A one-dimensional cluster A₃BC with contact forces

The real line holds three bosons A of mass 5, one particle B of mass 1 and one particle C of mass 5. H = Σpᵢ²/2mᵢ + Σgᵢⱼδ(xᵢ − xⱼ) over ten pairs (ħ = 1), where g(AA) = −2, g(AB) = −4, g(AC) = −3 and g(BC) = −1. Is A₃BC stable, and where is the bottom E of its spectrum?

Decimal bounds, including those on the margin of stability, are rounded outwards (lower ones down, upper ones up). Percentages come from the printed bounds.

A pair of reduced mass μ has the cusp exp(−κ|x|), with κ = −μg: κ(AA) = 2 × 5/2 = 5, κ(AB) = 4 × 5/6 = 10/3, κ(AC) = 3 × 5/2 = 15/2 and κ(BC) = 1 × 5/6 = 5/6. So A₂ is bound at −½ × 5 × 2 = −5, AB is bound at −½ × 10/3 × 4 = −20/3, AC is bound at −½ × 15/2 × 3 = −45/4 and BC is bound at −½ × 5/6 × 1 = −5/12.

Hall–Post: the internal kinetic energy is the sum of the pairs' relative ones with weights (mᵢ + mⱼ)/21, and each weight divides that pair's energy. That gives E ≥ −3 × 5/(10/21) − 3 × (20/3)/(2/7) − 3 × (45/4)/(10/21) − (5/12)/(2/7) = −1043/6 ≥ −173.8334.

Barta: E is at least the least Hψ/ψ of any positive ψ. The product ψ of the ten cusps cancels every δ, and decays in each gap at the rate a = Σκ of the pairs spanning it. With vᵢ = −∂ᵢ ln ψ/mᵢ, the ten orderings up to reflection have
ordering | a | v | Hψ/ψ = −Σ½mv² | probability, rounded to sum to 1
AAABC | 125/6, 95/3, 65/2, 70/3 | −25/6, −13/6, −1/6, 55/6, 14/3 | −455/3 | 0.0540
AAACB | 125/6, 95/3, 65/2, 65/6 | −25/6, −13/6, −1/6, 13/3, 65/6 | −965/6 | 0.1163
AABAC | 125/6, 95/3, 175/6, 70/3 | −25/6, −13/6, 5/2, 7/6, 14/3 | −1045/9 | 0.0602
AABCA | 125/6, 95/3, 175/6, 125/6 | −25/6, −13/6, 5/2, 5/3, 25/6 | −1955/18 | 0.0674
AACAB | 125/6, 95/3, 25, 65/6 | −25/6, −13/6, 4/3, 17/6, 65/6 | −415/3 | 0.1512
AACBA | 125/6, 95/3, 25, 125/6 | −25/6, −13/6, 4/3, 25/6, 25/6 | −335/3 | 0.0786
ABAAC | 125/6, 25, 175/6, 70/3 | −25/6, −25/6, −5/6, 7/6, 14/3 | −335/3 | 0.0762
ABACA | 125/6, 25, 175/6, 125/6 | −25/6, −25/6, −5/6, 5/3, 25/6 | −625/6 | 0.0854
ACAAB | 125/6, 175/6, 25, 65/6 | −25/6, −5/3, 5/6, 17/6, 65/6 | −785/6 | 0.1641
BAAAC | 65/6, 25, 175/6, 70/3 | −65/6, −17/6, −5/6, 7/6, 14/3 | −415/3 | 0.1466
The least value, in AAACB, proves E ≥ −965/6 ≥ −160.8334. The probabilities go as 1/Πa, and averaging with their unrounded values gives E ≤ −130.0532.

The v need not be a gradient. Squaring ∂ᵢ + mᵢvᵢ proves E ≥ −max Σ½mv² whenever the separation speeds of two neighbours, before and after their exchange, add up to at least −2g: 4 for AA, 8 for AB, 6 for AC and 2 for BC. The optimum rounds to this, with v reversed and negated in mirror images.
ordering | v | Σ½mv²
AAABC | −4.01, −2.01, −0.01, 7.89, 4.46 | 131.1558
AAACB | −3.94, −1.94, 0.06, 3.95, 9.38 | 131.22545
AABAC | −4.45, −2.45, 1.66, 1.76, 4.8 | 131.2343
AABCA | −4.47, −2.47, 2.22, 1.76, 4.72 | 131.1087
AACAB | −4.13, −2.13, 1.09, 3.2, 9.88 | 131.36195
AACBA | −4.36, −2.36, 1.12, 3.58, 4.9 | 131.0172
ABAAC | −4.88, −4.37, −0.48, 1.52, 4.73 | 131.3687
ABACA | −4.93, −4.01, −0.7, 1.82, 4.61 | 131.43855
ACAAB | −4.33, −1.75, 1.03, 3.03, 10.11 | 131.23905
BAAAC | −10.33, −2.84, −0.84, 1.16, 4.58 | 131.08745
In ACAAB, for instance, AC has 2.58 + 3.42 = 6 with CAAAB, CA has 2.78 + 3.22 = 6 with AACAB, AA has 2 × 2 = 4 and AB has 7.08 + 0.92 = 8 with ACABA. Hence E ≥ −131.43855.

For an upper bound, let the rate in a gap depend freely on the two groups that it separates: a = 21.7 for A–A₂BC, 10.1 for B–A₃C, 23.2 for C–A₃B, 32 for A₂–ABC, 25.7 for AB–A₂C, 30.1 for AC–A₂B and 31 for BC–A₃.
ordering | probability, rounded to sum to 1 | v | Σ½mv² | contacts Σga
AAABC | 0.0561 | −4.34, −2.06, 0.2, 7.8, 4.64 | 142.0 | −43.4 − 64 − 124 − 23.2 = −254.6
AAACB | 0.1287 | −4.34, −2.06, 0.2, 4.18, 10.1 | 152.5 | −43.4 − 64 − 93 − 10.1 = −210.5
AABAC | 0.0577 | −4.34, −2.06, 1.9, 1.38, 4.64 | 118.1 | −43.4 − 128 − 120.4 − 69.6 = −361.4
AABCA | 0.0617 | −4.34, −2.06, 1.9, 1.68, 4.34 | 113.6 | −43.4 − 128 − 30.1 − 65.1 = −266.6
AACAB | 0.1553 | −4.34, −2.06, 1.26, 3.12, 10.1 | 137.0 | −43.4 − 96 − 77.1 − 40.4 = −256.9
AACBA | 0.0723 | −4.34, −2.06, 1.26, 4, 4.34 | 116.8 | −43.4 − 96 − 25.7 − 86.8 = −251.9
ABAAC | 0.0719 | −4.34, −4, −0.88, 1.38, 4.64 | 115.6 | −86.8 − 102.8 − 60.2 − 69.6 = −319.4
ABACA | 0.0768 | −4.34, −4, −0.88, 1.68, 4.34 | 111.2 | −86.8 − 102.8 − 90.3 − 65.1 = −345
ACAAB | 0.1651 | −4.34, −1.68, 0.88, 3.12, 10.1 | 131.4 | −65.1 − 90.3 − 51.4 − 40.4 = −247.2
BAAAC | 0.1544 | −10.1, −3.12, −0.88, 1.38, 4.64 | 135.9 | −40.4 − 51.4 − 60.2 − 69.6 = −221.6
The unrounded entries give E ≤ −130.6133, and sums of 3, 8 and 24 such functions, with identical particles told apart and then symmetrized, give −130.6960, −130.7740 and −130.8118 (1.9 s).

Against E ≤ −130.8118, relative gaps are 33% for Hall–Post, 23% for Barta and 0.32% for the unrounded v, whose bound is −131.2283 (10 ms). Uncertified, the optimum's multipliers (and the trial state) give probability 0.166 (0.165) to ACAAB, 0.162 (0.158) to AACAB and 0.157 (0.153) to BAAAC, the trial state's three likeliest orderings, while ⟨δ⟩ is 10.65 (10.77) for AA, 7.06 (6.93) for AB, 11.95 (11.94) for AC and 6.35 (6.28) for BC.

The same bound on the fragments gives thresholds of at least −79.3262 for B + A₃C, at least −63.1739 for A + A₂BC, at least −61.5687 for C + A₃B, at least −42.7037 for AB + A₂C, at least −36.8753 for AC + A₂B, at least −25.9779 for A₂ + ABC and −245/12 for BC + A₃. So A₃BC is stable, by at least 51.4856, or about 39% of |E|.